Branching on symmetry in a 2-RDM bound: 8 electrons in 8 orbitals of methyl vinyl ketone with its C3–O bond stretched to 2.80 Å

Methyl vinyl ketone (C₄H₆O, SMILES C=CC(C)=O, with its heavy atoms numbered from the left), with its C3–O bond stretched from 1.21 to 2.80 Å. Its heavy atoms lie in the xy plane. Bond lengths in Å: C1–C2 1.33; C2–C3 1.48. We keep 8 electrons in 8 atom-centred combinations of RHF/6-31G orbitals, and freeze the other 30. They are 1 = sp(C2→C3), 2 = sp(C3→C2), 3 = p(O), 4 = pz(C1), 5 = pz(C2), 6 = sp(C3), 7 = p′(O), 8 = pz(C3).

H = Σ h_pq E_pq + ½ Σ (pq|rs)(E_pq E_rs − δ_qr E_ps), where E_pq = a_p†a_q + b_p†b_q, and a and b annihilate up and down electrons. Our bounds are for this finite model, defined by these rounded integrals, with h_pq = h_qp, (pq|rs) = (qp|rs) = (rs|pq) and all others zero. Repulsion integrals under 2 were replaced by their mean field. All energies are in millihartree.
h11 = −2815, h22 = −2979, h33 = −2380, h44 = −1869, h55 = −2474, h66 = −2840, h77 = −2418, h88 = −2686, h12 = −499, h13 = −1, h16 = −48, h17 = 3, h23 = 4, h26 = −169, h27 = −1, h37 = −1, h45 = −120, h48 = 5, h58 = −88, h67 = 13
(11|11) = 813, (11|22) = 506, (11|33) = 146, (11|44) = 314, (11|55) = 617, (11|66) = 337, (11|77) = 151, (11|88) = 378, (22|22) = 814, (22|33) = 177, (22|44) = 230, (22|55) = 378, (22|66) = 550, (22|77) = 186, (22|88) = 618, (33|33) = 795, (33|44) = 135, (33|55) = 136, (33|66) = 223, (33|77) = 716, (33|88) = 183, (44|44) = 614, (44|55) = 331, (44|66) = 201, (44|77) = 136, (44|88) = 202, (55|55) = 624, (55|66) = 275, (55|77) = 139, (55|88) = 308, (66|66) = 652, (66|77) = 239, (66|88) = 546, (77|77) = 795, (77|88) = 192, (88|88) = 622
(12|12) = 14, (15|15) = 69, (16|16) = 9, (18|18) = 3, (25|25) = 3, (26|26) = 45, (28|28) = 67, (37|37) = 40, (45|45) = 6, (58|58) = 4, (67|67) = 3, (68|68) = 70
(11|12) = 17, (11|16) = −43, (11|17) = 3, (11|26) = 28, (11|27) = −3, (11|45) = −20, (11|58) = −3, (22|12) = 18, (22|23) = 3, (22|26) = 33, (22|27) = −5, (22|45) = −7, (22|58) = −3, (22|67) = 6, (33|13) = −2, (33|16) = 8, (33|26) = −2, (33|67) = 19, (44|12) = −2, (44|16) = −6, (44|26) = 16, (44|37) = 2, (44|45) = −12, (44|58) = −2, (55|16) = −32, (55|17) = 2, (55|26) = 21, (55|27) = −2, (55|45) = −13, (55|58) = −9, (66|12) = −10, (66|16) = 27, (66|26) = 9, (66|45) = −2, (66|58) = −11, (77|12) = −2, (77|13) = −2, (77|16) = 9, (77|26) = −3, (77|67) = 21, (88|16) = 13, (88|26) = 16, (88|27) = −3, (88|45) = −3, (88|58) = −9, (88|67) = 4
(12|16) = −3, (12|26) = 6, (12|58) = 5, (14|15) = −6, (15|18) = 6, (15|25) = 4, (15|28) = 19, (15|56) = −6, (15|68) = 9, (16|26) = −6, (16|45) = 2, (18|25) = 2, (18|28) = 4, (18|68) = 6, (25|28) = 6, (25|68) = 4, (26|58) = 2, (28|56) = −2, (28|68) = 36, (36|37) = 2, (56|68) = −4

We want a narrow window on the energy E of the lowest singlet. Does symmetry help more than further positivity conditions? The variational 2-RDM (two-electron reduced density matrix) lower bound, or bootstrap, is a semidefinite program. Its unknowns are the one- and two-body moments (expectation values), and it minimizes ⟨H⟩ under conditions that the true state meets. The moments that it finds, the minimizer, need not be those of any state. They can be taken real, and averaged over spin rotations and the changes of orbitals' signs that leave H unchanged. We start with the sum rules ⟨N⟩ = 8, ⟨E_pq N⟩ = 8⟨E_pq⟩ and ⟨S²⟩ = 0, and with ⟨O†O⟩ ≥ 0 for every O that removes two electrons (the P condition), adds two (Q) or moves one (G). Our plan from the start is to branch on a symmetry. In the first step we compare that with some cheap conditions, and then we set a target for the gap. At each later step we try further conditions, going on to larger ones, up to a limit, if none gains much. We shortlist them by their results, and from that list keep the cheapest that meets the target, or else the cheapest that gains at least three quarters as much as the best.

For orbital 1, say, α1 = a1†a1, β1 = b1†b1, α1′ = 1 − α1, n1 = E11, q1 = n1 − 1, S1 is its spin, and s1 projects on single occupation. A configuration lists the number of electrons in each orbital. The upper bound comes from a trial state, here the lowest singlet eigenvector, at −13246.657. Its main configurations, with their weights rounded down, are 11111111 33.8%, 20111111 12.8%, 02111111 11.7%, 11102111 6.8%, 11120111 5.9%, 02102111 2.7%. Numbers are computed in floating point unless they are called proved. Proved bounds are rounded outwards. Unproved energies and gains can be off by 1 in their last digit, as we round them so that they add up. Working uses the printed numbers, an expectation value given without working uses the unrounded moments, and a 0 may be a small number rounded.

Step 1. P, Q and G give −13277.440, which leaves a gap of 30.783. We show a few of the moments, rounded, in units of 10⁻³. We mostly pick ones that differ a lot from the trial state's, or that a test below depends on.
moment | meaning | trial state | minimizer
q3 | excess electrons in p(O) | 0 | 84
q8 | excess electrons in pz(C3) | −1 | −157
s3 | p(O) singly occupied | 1000 | 893
q3q7 | excess electrons in p(O) times excess electrons in p′(O) | 0 | −85
S7·S8 | spin correlation of p′(O) and pz(C3) | −363 | −205
E76 | an electron from sp(C3) to p′(O) | −308 | −366
E85 | an electron from pz(C2) to pz(C3) | 431 | 470
Against the trial state, the minimizer changes the terms of H that move no electrons by −32.08. Among the others, it saves most on moving an electron from pz(C2) to pz(C3) (−8.56), then an electron from sp(C3) to p′(O) (−5.80).

To find the numbered tests, we scan thousands of simple inequalities at the minimizer, and pick a few that it breaks, favouring short ones with a large estimated gain. For contrast, we sometimes add one that it meets.

(1) X = q3 + q7, the electrons in p(O) and p′(O) less 2, takes integer values, so X² ≥ X.
⟨X⟩ = ⟨q3 + q7⟩ = 84 + 81 = 165
⟨X²⟩ = ⟨2 − s3 − s7 + 2 q3q7⟩ = 2000 − 893 − 864 + 2(−85) = 73
⟨½X(X − 1)⟩ = ½(73) − ½(165) = −46, which is impossible. The trial state gives 6.3.

Erdahl's T2 condition is ⟨O†O + OO†⟩ ≥ 0 for any sum O of products of a creator followed by two annihilators. The three-body terms cancel. Braces limit O to some orbitals. Three sets in braces give the orbitals for each of O's three factors. Doublet or quartet limits O to that spin. We can ask that a few orbitals have a positive reduced density matrix, with only the electron numbers and spins that the other orbitals can complete. Its higher moments are new unknowns, shared with any other condition on those orbitals.
A condition's cost is its number of Lagrange multipliers: one for an equation or inequality, and r(r + 1)/2 for each spin block with r rows, which makes 6304 for P, Q and G. Its least eigenvalue is that of its matrix at the current minimizer, in the moments' units, with a row for each distinct product of operators. Its gain is the rise in the bound when we add it and solve again. A density matrix has a row for each allowed state. Higher moments are chosen to make the least eigenvalue as large as possible, even where kept conditions share them.
To search for good orbitals for a type of condition, we estimate the gains of many choices, solve with up to three of the most promising, and list the best. Other candidates may just take the orbitals of a numbered test. In all we solve with 8 conditions, and list 5.
condition | cost | least eigenvalue | gain
density matrix of {3,7} | 15 | −5.7 | 5.653
density matrix of {3,6,7} | 105 | −7.2 | 15.545
T2 on {3,6,7} | 423 | −81 | 2.394
quartet T2 on {2,3,6,7,8}†{3,7}{2,6,7,8} | 630 | −45 | 2.879
T2 on {3,6,7}†{3,7}{2,6,7} | 681 | −37 | 2.518

Now consider symmetry. Every term of H changes the number of electrons in {4,5,8} by an even amount, so an eigenstate can be taken to have a definite parity there, which is that of the number of singly occupied orbitals.
{4,5,8} is odd in the trial state, which requires four inequalities. The minimizer does worst on 1 − s4 + s5 − s8 ≥ 0, with ⟨1 − s4 + s5 − s8⟩ = 1000 − 743 + 665 − 758 = 164, which passes this test.

We can add the density matrix of such a set with both parities, or branch: solve once with only its even states and once with only its odd ones, and take the lower of the two bounds.
orbitals | both parities | even | odd | gain
{4,5,8} | −13269.867 | −13228.215 | −13262.465 | 14.975
As planned, we branch on {4,5,8}, which gains less than the best of the conditions above, even though we put a low cap on their cost. The density matrix with both parities already gives 7.573 of that gain. Adding all of T1 instead, as defined below, would gain 20.229 at a cost of 15792. The even branch is already above the trial state, so only the odd one needs more work, and its gap is 15.808. We set a target of 1.5. From now on, a density matrix keeps only the states that can occur in that branch.

Step 2.
moment | meaning | trial state | minimizer
q3q7 | excess electrons in p(O) times excess electrons in p′(O) | 0 | −10
S3·S6 | spin correlation of p(O) and sp(C3) | −425 | −256
S6·S7 | spin correlation of sp(C3) and p′(O) | −493 | −642
E76 | an electron from sp(C3) to p′(O) | −308 | −364
E63² | a pair from p(O) to sp(C3) | 0 | −5

(2) W = 8 S6·S7 + 5 S3·S6 vanishes unless sp(C3) has an unpaired electron. If only orbital 7 has one too, W ≥ −6, and if only 3 has, W ≥ −15/4. If both have, W is 13/4 in the quartet and −27/4 or ¼ in the doublets. So W ≥ −(27/4) s6.
⟨(27/4) s6 + 8 S6·S7 + 5 S3·S6⟩ = (27/4)(908) + 8(−642) + 5(−256) = −287, which is impossible. The trial state gives 171.

(3) An orbital that is empty or doubly occupied acts as a spin ½ (Anderson's pseudospin), which adding a pair flips. W = ¼[(n3 − 1)(n6 − 1) − (E36² + E63²)] is a product of the pseudospins of p(O) and sp(C3). It is ¼ or −¾ if neither is singly occupied, and otherwise 0. So W ≤ ¼(1 − s3).
⟨¼(1 − s3) − W⟩ = ⟨¼ − ¼ s3 − ¼ q3q6 + ½ E63²⟩ = 250 − ¼(991) − ¼(9) + ½(−5) = −2.5, which is impossible. The trial state gives 0.

(4) X = 2 q3 + q7 takes integer values, so X² ≥ X.
⟨X⟩ = ⟨2 q3 + q7⟩ = 2(8) + 48 = 64
⟨X²⟩ = ⟨5 − 4 s3 − s7 + 4 q3q7⟩ = 5000 − 4(991) − 943 + 4(−10) = 53
⟨½X(X − 1)⟩ = ½(53) − ½(64) = −5.5, which is impossible. The trial state gives 6.4. Mixing in 5.5/11.9 ≈ 46% of the trial state would repair it, so alone it can close at most that much of the gap.

(5) The spin of p′(O) can couple to sp(C3) only while that holds one electron, and S6·S7 is −¾ in a singlet and ¼ in a triplet. So S6·S7 ≥ −¾ s6.
⟨¾ s6 + S6·S7⟩ = ¾(908) + (−642) = 39, so it holds. The trial state gives 200.

T1 is like T2, but for products of three annihilators. T2′ extends T2 by letting each of its two squares add its own single annihilators, on any of the same orbitals, to O.
We solve with 22 conditions, and list 12. From a long list like this one we also drop some at random, but never the best of all.
condition | cost | least eigenvalue | gain
(4) alone | 1 | – | 0.072
density matrix of {6,7} | 15 | −0.27 | 0.013
density matrix of {3,6} | 15 | −1.2 | 0.040
T2 on {1,2} | 39 | 0.73 | 0.000
(3) for every choice of orbitals | 56 | – | 0.040
density matrix of {3,6,7} | 105 | −5.2 | 2.291
T1 on {2,3,6,7} | 220 | −48 | 1.575
T2′ on {3,6,7} | 606 | −71 | 1.410
T1 on {1,3,6}{2,3,6}{3,7,8} | 861 | −49 | 2.506
T1 on {1,2,5,6,8} | 875 | −7.0 | 2.200
density matrix of {1,2,6,8} | 943 | −0.13 | 3.791
T2′ on {2,3,6,8}†{3,6}{5,6,7} | 1806 | −66 | 1.653
We keep the density matrix of {1,2,6,8}, and the gap falls to 12.017.

Step 3.
moment | meaning | trial state | minimizer
S3·S6 | spin correlation of p(O) and sp(C3) | −425 | −259
S6·S7 | spin correlation of sp(C3) and p′(O) | −493 | −635
S7·S8 | spin correlation of p′(O) and pz(C3) | −363 | −237
E76 | an electron from sp(C3) to p′(O) | −308 | −366
E85 | an electron from pz(C2) to pz(C3) | 431 | 449

(6) This tests the spins and occupations of p(O), sp(C3) and p′(O) with the T2 operators u = a3†a6a7, v = b3†a6b7, w = a3†a2a7 and x = b3†a2b7, writing (u,v) for ⟨u†v + vu†⟩.
(u,u) = ⟨α3′α6α7 + α3α6′α7′⟩ = ⟨α3 − α3α6 − α3α7 + α6α7⟩ = 504 − 169 − 336 + 39 = 38
(v,v) = ⟨β3′α6β7 + β3α6′β7′⟩ = ⟨β3 − β3α6 − β3β7 + α6β7⟩ = 504 − 342 − 336 + 462 = 288
(w,w) = ⟨α2α3′α7 + α2′α3α7′⟩ = ⟨α3 − α2α3 + α2α7 − α3α7⟩ = 504 − 231 + 239 − 336 = 176
(x,x) = ⟨α2β3′β7 + α2′β3β7′⟩ = ⟨β3 − α2β3 + α2β7 − β3β7⟩ = 504 − 251 + 263 − 336 = 180
(u,v) = ⟨a3†b7†b3a7⟩ = −150
(u,w) = ⟨−a6†a2α3 + a6†a2α7⟩ = −40 + 77 = 37
(u,x) = 0
(v,w) = 0
(v,x) = ⟨−a6†a2β3 + a6†a2β7⟩ = −27 + (−1) = −28
(w,x) = ⟨a3†b7†b3a7⟩ = −150
For O = 6u + 3v − 2w − x, (O,O) = 36(38) + 9(288) + 4(176) + 180 + 36(−150) − 24(37) − 12(0) − 12(0) − 6(−28) + 4(−150) = −1876, which is impossible. The trial state gives 983.

A triangle inequality says that the probabilities of an occupation pattern on three spin orbitals and of its opposite have a nonnegative sum.
We solve with 8 conditions, and list 6.
condition | cost | least eigenvalue | gain
T1 on {3,7}{3,4,6}{2,3,5,7} | 606 | −46 | 1.621
T1 on {1,3,6}{2,3,6}{3,7,8} | 861 | −47 | 1.648
density matrix of {2,3,6,7} | 943 | −1.4 | 2.590
all triangle inequalities | 1120 | −2.1 | 0.010
density matrices of {1,3,6,7} and {2,3,6,7} | 1886 | −1.4 | 2.692
T2 on {2,3,6,7}†{3,6,7}{2,3,6,7} | 2130 | −75 | 1.564
We keep the density matrix of {2,3,6,7}, and the gap falls to 9.427.

Step 4. The unit is now 10⁻⁴.
moment | meaning | trial state | minimizer
S1·S5 | spin correlation of sp(C2→C3) and pz(C2) | 191 | 364
S3·S4 | spin correlation of p(O) and pz(C1) | −1910 | −2573
S4·S7 | spin correlation of pz(C1) and p′(O) | −1507 | −1151
E76 | an electron from sp(C3) to p′(O) | −3083 | −3335
E85 | an electron from pz(C2) to pz(C3) | 4305 | 4505
Against the trial state, the minimizer changes the terms of H that move no electrons by −8.54. Among the others, it saves most on moving an electron from pz(C2) to pz(C3) (−4.82), then an electron from sp(C3) to p′(O) (−3.11), then a pair from sp(C2→C3) to pz(C2) (−1.57).

We solve with 14 conditions, and list 8.
condition | cost | least eigenvalue | gain
density matrix of {1,4,5,8} | 252 | −1.8 | 1.355
T2 on {4,6,8} | 423 | −15 | 0.012
T1 on {5,6,7}{4,6,7,8}{5,6,7,8} | 685 | −153 | 0.336
density matrices of {1,3,6,7} and {2,3,6,7} | 1886 | −0.96 | 0.102
T2 on {4,5,6,7,8}†{1,7}{1,2,6,7} | 2155 | −123 | 0.407
T1 on {1,2,4,5,6,8} | 2695 | −64 | 2.670
T2 on {1,4,5,6,7,8}†{4,5,7,8}{4,5,7,8} | 5322 | −192 | 1.032
quartet T2 on {4,5,6,7,8}†{1,4,5,6,7,8}{3,4,5,6,7,8} | 5565 | −152 | 0.545
The last addition has cut the gain of the density matrices of {1,3,6,7} and {2,3,6,7} from 2.692 to 0.102. We keep T1 on {1,2,4,5,6,8}, and the gap falls to 6.757.

Step 5.
moment | meaning | trial state | minimizer
S3·S4 | spin correlation of p(O) and pz(C1) | −1910 | −2444
S3·S6 | spin correlation of p(O) and sp(C3) | −4252 | −3824
S5·S6 | spin correlation of pz(C2) and sp(C3) | −538 | −753
E76 | an electron from sp(C3) to p′(O) | −3083 | −3362
E85 | an electron from pz(C2) to pz(C3) | 4305 | 4467

We solve with 16 conditions, and list 11.
condition | cost | least eigenvalue | gain
density matrix of {1,4,5,8} | 252 | −0.84 | 0.396
T1 on {4,5,6,7,8} | 875 | −126 | 0.448
density matrix of {5,6,7,8} | 943 | −2.0 | 0.799
quartet T2 on {2,4,5,6,7,8} | 4095 | −99 | 0.380
T1 on {5,6,7,8}{1,2,4,6,7,8}{1,4,5,6,7,8} | 5645 | −142 | 1.336
T1 on {1,2,4,5,6,7,8} | 6958 | −142 | 1.693
quartet T2 on {1,2,4,5,6,7,8} | 10878 | −111 | 0.939
T2 on {1,4,5,6,7,8}†{4,5,6,7}{4,6,7,8} | 11421 | −110 | 0.911
all of T1 | 15792 | −159 | 1.974
T2′ on {1,2,4,5,6,8} | 30201 | −83 | 3.585
T2 on {1,3,4,5,6,7,8}†{4,5,6,7,8}{1,4,5,6,7,8} | 35700 | −163 | 1.348
We keep T2′ on {1,2,4,5,6,8}, and the gap falls to 3.172.

Step 6.
moment | meaning | trial state | minimizer
S3·S4 | spin correlation of p(O) and pz(C1) | −1910 | −2380
S3·S6 | spin correlation of p(O) and sp(C3) | −4252 | −3969
S4·S7 | spin correlation of pz(C1) and p′(O) | −1507 | −1109
E76 | an electron from sp(C3) to p′(O) | −3083 | −3288
E85 | an electron from pz(C2) to pz(C3) | 4305 | 4368

condition | cost | least eigenvalue | gain
density matrices of {1,2,3}, {1,3,6}, {1,3,7} and {3,5,8} | 420 | −0.70 | 0.021
T2 on {4,5,6,7,8} | 9150 | −168 | 0.362
all of T1 | 15792 | −175 | 0.945
T2 on {1,3,4,5,6,7,8}†{3,4,6,7,8}{3,4,5,6,7,8} | 35700 | −220 | 0.561
T2 on {1,3,4,5,6,7,8}†{1,4,5,6,7}{2,3,4,6,7,8} | 78099 | −214 | 1.024
We keep all of T1, and the gap falls to 2.227.

We stop here, at our limit of six steps.

The bound falls short of the target. Without branching, the same additions and the density matrix of {4,5,8} with both parities would leave 2.577. For comparison, the odd branch would leave 6.685 with all of T1 at a cost of 15792, or 1.424 with all of T2′ at a cost of 164856.

For the conditions that we kept, the Lagrange multipliers write H as a constant plus terms with nonnegative expectation values (a sum-of-squares certificate, too long to print). Rounding them and the trial state, checking in exact arithmetic and rounding the result outwards proves that the even branch is at least −13228.215, and that −13248.885 ≤ E ≤ −13246.657.
Evaluating the certificate in the trial state shows where the remaining gap is, rounded so as to add up: 0.030 in P, 0.074 in Q, 0.446 in G, 0.068 in the density matrix of {4,5,8}, 0.097 in the density matrix of {2,3,6,7}, 0.632 in T2′ on {1,2,4,5,6,8} and 0.880 in all of T1. The other conditions have under 0.001 each.